Using the spin of an open shell in a 2-RDM bound: two C–C σ bonds and one unpaired electron of the radical C[C](C)CCl

The radical C₄H₈Cl (SMILES C[C](C)CCl, with its heavy atoms numbered from the left). Bond lengths in Å: C1–C2 1.48; C2–C3 1.49. We keep 5 electrons in 5 localized ROHF/6-31G orbitals of the doublet, and freeze the other 44. Filled in the mean field: 1 = σ(C1–C2), 2 = σ(C2–C3). Half filled: 3 = p(C2). Empty: 4 = σ*(C2–C3), 5 = σ*(C1–C2).

H = Σ h_pq E_pq + ½ Σ (pq|rs)(E_pq E_rs − δ_qr E_ps), where E_pq = a_p†a_q + b_p†b_q, and a and b annihilate up and down electrons. Our bounds are for this finite model, defined by these rounded integrals, with h_pq = h_qp, (pq|rs) = (qp|rs) = (rs|pq) and all others zero. Repulsion integrals under 8 were replaced by their mean field. All energies are in millihartree.
h11 = −2671, h22 = −2668, h33 = −2020, h44 = −1684, h55 = −1683, h12 = −145, h13 = −9, h14 = −32, h15 = 279, h23 = −9, h24 = −280, h25 = 32, h34 = 17, h35 = −17, h45 = 24
(11|11) = 701, (11|22) = 400, (11|33) = 435, (11|44) = 410, (11|55) = 641, (22|22) = 701, (22|33) = 434, (22|44) = 641, (22|55) = 410, (33|33) = 471, (33|44) = 432, (33|55) = 433, (44|44) = 636, (44|55) = 422, (55|55) = 637
(12|12) = 14, (13|13) = 32, (14|14) = 19, (15|15) = 152, (23|23) = 32, (24|24) = 152, (25|25) = 18, (34|34) = 25, (35|35) = 25, (45|45) = 23
(11|12) = 14, (11|14) = −8, (11|15) = −14, (11|24) = 98, (11|25) = −29, (11|34) = −8, (22|12) = 14, (22|14) = 29, (22|15) = −97, (22|24) = 14, (22|25) = 8, (22|35) = 8, (33|12) = 11, (33|13) = 9, (33|15) = −97, (33|23) = 9, (33|24) = 97, (33|45) = 10, (44|12) = 10, (44|14) = 21, (44|15) = −104, (44|24) = 11, (44|25) = 8, (55|12) = 10, (55|14) = −8, (55|15) = −10, (55|24) = 105, (55|25) = −21
(12|14) = 13, (12|15) = −11, (12|24) = 11, (12|25) = −13, (12|45) = −14, (13|23) = 17, (13|34) = 12, (13|35) = −25, (14|25) = −12, (14|45) = −18, (15|24) = −43, (15|45) = −10, (23|34) = 25, (23|35) = −12, (24|45) = 10, (25|45) = 18, (34|35) = −9

How cheaply can we narrow the window on the energy E of the lowest doublet, and how much comes from its spin alone? The variational 2-RDM (two-electron reduced density matrix) lower bound, or bootstrap, is a semidefinite program. Its unknowns are the one- and two-body moments (expectation values), and it minimizes ⟨H⟩ under conditions that the true state meets. The moments that it finds, the minimizer, need not be those of any state. They can be taken real, and averaged over spin rotations. For an open shell, averaging over rotations makes the program smaller but the bound weaker. We start with the sum rules ⟨N⟩ = 5, ⟨E_pq N⟩ = 5⟨E_pq⟩ and ⟨S²⟩ = ¾, and with ⟨O†O⟩ ≥ 0 for every O that removes two electrons (the P condition), adds two (Q) or moves one (G). Our plan from the start is to take the state with Sz = S in place of the average over rotations. In the first step we compare that with some cheap conditions, and then we set a target for the gap. At each later step we try further conditions, going on to larger ones, up to a limit, if none gains much. We shortlist them by their results, and from that list keep the cheapest that meets the target, or else the cheapest that gains at least half as much as the best.

For orbital 1, say, α1 = a1†a1, β1 = b1†b1, α1′ = 1 − α1, n1 = E11, m1 = 2 − n1, q1 = n1 − 1, S1 is its spin, and s1 and d1 project on single and double occupation. A configuration lists the number of electrons in each orbital. The upper bound comes from a truncated configuration-interaction (CI) trial state, here CI in the configurations 22100, 20120, 02102, 21110, 12101, 11111, 21101, 12110, 00122, 02120, 20102 and 11120, at −8078.876. Its main configurations, with their weights rounded down, are 22100 98.3%, 20120 0.59%, 02102 0.58%, 21110 0.13%, 12101 0.13%, 11111 0.10%. We build several such states with the help of full CI, which is affordable here, and pick one with a small error. Full CI also guides the search, by showing how much is left to gain. Numbers are computed in floating point unless they are called proved. Proved bounds are rounded outwards. Unproved energies and gains can be off by 1 in their last digit, as we round them so that they add up. Working uses the printed numbers, an expectation value given without working uses the unrounded moments, and a 0 may be a small number rounded.

Step 1. P, Q and G give −8083.638, which leaves a gap of 4.762. We show a few of the moments, rounded, in units of 10⁻⁴. We mostly pick ones that differ a lot from the trial state's, or that a test below depends on.
moment | meaning | trial state | minimizer
d4 | σ*(C2–C3) doubly occupied | 61 | 84
m1m2 | holes in σ(C1–C2) times holes in σ(C2–C3) | 13 | 77
m2n4 | holes in σ(C2–C3) times electrons in σ*(C2–C3) | 266 | 336
m2n5 | holes in σ(C2–C3) times electrons in σ*(C1–C2) | 15 | 71
E42² | a pair from σ(C2–C3) to σ*(C2–C3) | −1545 | −1691
E51² | a pair from σ(C1–C2) to σ*(C1–C2) | −1528 | −1682
E32E43 | electrons from σ(C2–C3) to p(C2) and from p(C2) to σ*(C2–C3) | −480 | −768
Against the trial state, the minimizer changes the terms of H that move no electrons by +4.63. Among the others, it saves most on moving a pair from σ(C1–C2) to σ*(C1–C2) (−2.35), then a pair from σ(C2–C3) to σ*(C2–C3) (−2.23), then an electron from σ(C2–C3) to σ*(C2–C3) (−1.46).

To find the numbered tests, we scan thousands of simple inequalities and equations at the minimizer, and pick a few that it breaks, favouring short ones with a large estimated gain. For contrast, we sometimes add one that it meets.

Erdahl's T2 condition is ⟨O†O + OO†⟩ ≥ 0 for any sum O of products of a creator followed by two annihilators. The three-body terms cancel.
(1) This tests the amplitude for moving an electron from σ(C2–C3) to σ*(C2–C3) with the T2 operators u = b4†a2a4 and v = b3†a3a4, writing (u,v) for ⟨u†v + vu†⟩.
(u,u) = ⟨α2α4β4′ + α2′α4′β4⟩ = ⟨½ n4 − d4 + ⅔ S2·S4⟩ = ½(170) − 84 + ⅔(0) = 1
(v,v) = ⟨α3β3′α4 + α3′β3α4′⟩ = ⟨½ s3 + ⅔ S3·S4⟩ = ½(9993) + ⅔(−3) = 4994.5
(u,v) = ⟨−a3†b4†b3a2⟩ = ⟨−⅙ E42 − ⅙ E42q3 − ⅓ E32E43⟩ = −⅙(−27) − ⅙(1) − ⅓(−768) ≈ 260
For O = 20u − v, (O,O) = 400(1) + 4994.5 − 40(260) = −5005.5, which is impossible. The trial state gives 3023.

(2) This tests the amplitude for moving two electrons from σ(C1–C2) and σ*(C2–C3) to σ(C2–C3) and σ*(C1–C2) with the T2 operators u = E12a4, v = E14a2 and w = E54a4.
(u,u) = ⟨m2 − ½ m1m2 + ½ m1n4 − ½ m2n4 − 2 S1·S2⟩ = 170 − ½(77) + ½(71) − ½(336) − 2(0) = −1, which is already impossible
(v,v) = ⟨m2 − ½ m1m2 + ½ m1n4 − ½ m2n4 − 2 S1·S4⟩ = 170 − ½(77) + ½(71) − ½(336) − 2(1) = −3, which is already impossible
(w,w) = ⟨½ n5 + d4 − ½ n4n5⟩ = ½(168) + 84 − ½(66) = 135
(u,v) = ⟨−½ m2 + ¼ m1m2 − ¼ m1n4 + ¼ m2n4 + S1·S2 + S1·S4 − S2·S4⟩ = −½(170) + ¼(77) − ¼(71) + ¼(336) + 0 + 1 − 0 = 1.5
(u,w) = ⟨½ E21E54⟩ = ½(108) = 54
(v,w) = ⟨−½ E21E54 − ½ E51E24⟩ = −½(108) − ½(−119) = 5.5
For O = 3u + 2v − w, (O,O) = 9(−1) + 4(−3) + 135 + 12(1.5) − 6(54) − 4(5.5) = −214, which is impossible. The trial state gives 31.

T1 is like T2, but for products of three annihilators. Braces limit O to some orbitals. Three sets in braces give the orbitals for each of O's three factors. Doublet or quartet limits O to that spin. We can ask that a few orbitals have a positive reduced density matrix, with only the electron numbers and spins that the other orbitals can complete. Its higher moments are new unknowns, shared with any other condition on those orbitals.
A condition's cost is its number of Lagrange multipliers: one for an equation or inequality, and r(r + 1)/2 for each spin block with r rows, which makes 1000 for P, Q and G. Its least eigenvalue is that of its matrix at the current minimizer, in the moments' units, with a row for each distinct product of operators. Its gain is the rise in the bound when we add it and solve again. A density matrix has a row for each allowed state. Higher moments are chosen to make the least eigenvalue as large as possible, even where kept conditions share them.
Instead of averaging over rotations, we can take the member |ψ⟩ of the multiplet with Sz = S. Its up and down moments are then separate unknowns, the sum rules say that N↑ − 3, N↓ − 2 and S₊ = Σ a_p†b_p annihilate it, and each block has one change in Sz instead of one spin.
To search for good orbitals for a type of condition, we estimate the gains of many choices, solve with up to three of the most promising, and list the best. Other candidates may just take the orbitals of a numbered test. In all we solve with 14 conditions, and list 8.
condition | cost | least eigenvalue | gain
(2) alone | 1 | – | 0.223
(1) with any coefficients | 3 | −13 | 0.295
density matrix of {2,3,4} | 103 | −3.6 | 0.864
(2) for every choice of orbitals | 120 | – | 0.460
T2 on {1,2,4}†{3}{2,4,5} | 216 | −55 | 1.484
T1 on {1,2,4,5} | 220 | −17 | 1.861
quartet T2 on {2,3,4,5}†{1,4,5}{2,4,5} | 300 | −16 | 1.514
P, Q and G for Sz = S | 2795 | – | 3.575
Taking Sz = S gains most in this table, but we put a low cap on the others' cost. Adding all of T1 instead would gain 4.396 at a cost of 875. As planned, we take Sz = S from now on, and the gap falls to 1.187. We set a target of 0.2.

Step 2.
moment | meaning | trial state | minimizer
m1m2 | holes in σ(C1–C2) times holes in σ(C2–C3) | 13 | 42
n4n5 | electrons in σ*(C2–C3) times electrons in σ*(C1–C2) | 12 | 40
α2 − β2 | spin density of σ(C2–C3) | 11 | 13
α3 − β3 | spin density of p(C2) | 9960 | 9956
E51² | a pair from σ(C1–C2) to σ*(C1–C2) | −1528 | −1587

The negative eigenvalues of the whole T1 matrix, over spin orbitals, add up to −129 in those units, with most weight on products of the orbitals 145 (11%), 245 (11%), 124 (9%) and 125 (9%). Those of T2 add up to −627, led by 4†24 (4%), 5†15 (4%), 2†15 (4%) and 1†24 (4%).

(3) This tests the amplitude for moving two electrons from σ(C1–C2) and σ*(C2–C3) to σ(C2–C3) and σ*(C1–C2) with the T2 operators u = a5†a2a4, v = b5†a2b4 and w = b1†a2b2.
(u,u) = ⟨α2α4α5′ + α2′α4′α5⟩ = ⟨α4 − α2′α4 + α2′α5 − α4α5⟩ = 82 − 71 + 9 − 14 = 6
(v,v) = ⟨α2β4β5′ + α2′β4′β5⟩ = ⟨β4 − α2′β4 + α2′β5 − β4β5⟩ = 73 − 66 + 7 − 4 = 10
(w,w) = ⟨β1′α2β2 + β1α2′β2′⟩ = ⟨β1′ − β1′α2′ − β1′β2′ + α2′β2′⟩ = 83 − 13 − 13 + 65 = 122
(u,v) = ⟨a4†b5†b4a5⟩ = 3
(u,w) = ⟨a5†b2†b1a4⟩ = 30
(v,w) = ⟨b2†b5†b4b1⟩ = 34
For O = 2u + 2v − w, (O,O) = 4(6) + 4(10) + 122 + 8(3) − 4(30) − 4(34) = −46, which is impossible. The trial state gives 37.

(4) W = S3·S5 − 3 S2·S5 vanishes unless σ*(C1–C2) has an unpaired electron. If only orbital 3 has one too, W ≥ −¾, and if only 2 has, W ≥ −¾. If both have, W is −½ in the quartet and ½ ± ½√13 in the doublets. So, rounding down, W ≥ −(11/8) s5.
⟨(11/8) s5 + S3·S5 − 3 S2·S5⟩ = (11/8)(24) + (−10) − 3(5) = 8, so it holds. The trial state gives 18.9.

Spin-resolved P, Q and G count only the part of O|ψ⟩ whose spin equals its Sz = M ≥ 0. With O′ = [S₊, O] and O″ = [S₊, O′], its squared norm is ⟨O†O⟩ − ⟨O′†O′⟩/(2M + 2) + ⟨O″†O″⟩/(2(2M + 2)(2M + 3)). The quadrupole sum rules say that all two-body operators of spin 2 have zero expectation in a doublet.
We solve with 15 conditions, and list 11.
condition | cost | least eigenvalue | gain
(4) alone | 1 | – | 0.000
(3) with any coefficients | 6 | −4.7 | 0.029
density matrix of {3,5} | 26 | – | 0.000
quadrupole sum rules | 55 | – | 0.039
T2 on {1,5}†{2}{2,4} | 78 | −5.2 | 0.048
T1 on {1,2,5} | 92 | −2.6 | 0.111
spin-resolved P | 380 | −1.9 | 0.032
spin-resolved Q | 380 | −2.4 | 0.044
T2 on {1,4,5}†{2}{2,4,5} | 504 | −7.0 | 0.164
T1 on {1,2}{1,4,5}{2,4,5} | 526 | −8.5 | 0.960
spin-resolved G | 1600 | −6.3 | 0.141
We keep T1 on {1,2}{1,4,5}{2,4,5}, and the gap falls to 0.227.

Step 3. The unit is now 10⁻⁶.
moment | meaning | trial state | minimizer
s3 | p(C2) singly occupied | 1000000 | 999847
m1m2 | holes in σ(C1–C2) times holes in σ(C2–C3) | 1253 | 1762
α3 − β3 | spin density of p(C2) | 996023 | 995632
α5 − β5 | spin density of σ*(C1–C2) | 921 | 1028
E51² | a pair from σ(C1–C2) to σ*(C1–C2) | −152765 | −154581

The negative eigenvalues of T1 add up to −3554, led by 123 (10%), 345 (9%), 135 (9%) and 234 (9%). Those of T2 add up to −14247, led by 3†15 (4%), 3†24 (4%), 5†15 (3%) and 4†24 (3%).

(5) In a doublet, the spins of σ(C1–C2) and σ(C2–C3) are correlated equally along every axis, since S1·S2 − 3 S1z S2z has spin 2, which can't couple ½ to ½.
⟨S1·S2 − 3 S1z S2z⟩ = ⟨−½ α1′α2′ + ½ β1′α2′ + ½ α1′β2′ − a1†b2†b1a2 − ½ β1′β2′⟩ = −½(126) + ½(619) + ½(621) − 389 − ½(396) = −30, which is impossible.

We solve with 13 conditions, and list 9.
condition | cost | least eigenvalue | gain
quadrupole sum rules | 55 | – | 0.018
T1 on {1,3,5} | 92 | −61 | 0.001
density matrix of {1,3,5} | 205 | – | 0.002
spin-resolved P | 380 | −119 | 0.001
spin-resolved Q | 380 | −149 | 0.004
T2 on {1,2,5}†{3}{2,3,4} | 504 | −128 | 0.003
T2 on {1,4,5}†{2}{2,4,5} | 504 | 43 | 0.000
T1 on {3}{1,2,4,5}{1,2,4,5} | 548 | −134 | 0.035
spin-resolved G | 1600 | −223 | 0.011
The last addition has cut the gain of T2 on {1,4,5}†{2}{2,4,5} from 0.164 to 0.000. We keep T1 on {3}{1,2,4,5}{1,2,4,5}, and the gap falls to 0.192.

T2′ extends T2 by letting each of its two squares add its own single annihilators, on any of the same orbitals, to O.
That meets the target. All three spin-resolved conditions and the quadrupole sum rules, in place of our additions, would leave 0.998. Leaving out each addition in turn would lose 0.522 and 0.035. For comparison, P, Q and G for Sz = S would leave 0.166 with all of T1 at a cost of 2660, or 0.138 with all of T2′ at a cost of 36960.

For the conditions that we kept, the Lagrange multipliers write H as a constant plus terms with nonnegative expectation values (a sum-of-squares certificate, too long to print). Rounding them and the trial state, checking in exact arithmetic and rounding the result outwards proves −8079.069 ≤ E ≤ −8078.876.
Evaluating the certificate in the trial state shows where the remaining gap is, rounded so as to add up: 0.013 in P, 0.014 in Q, 0.106 in G, 0.030 in T1 on {1,2}{1,4,5}{2,4,5} and 0.029 in T1 on {3}{1,2,4,5}{1,2,4,5}. Full CI gives −8079.011, so 0.135 of the gap is the trial state's own error.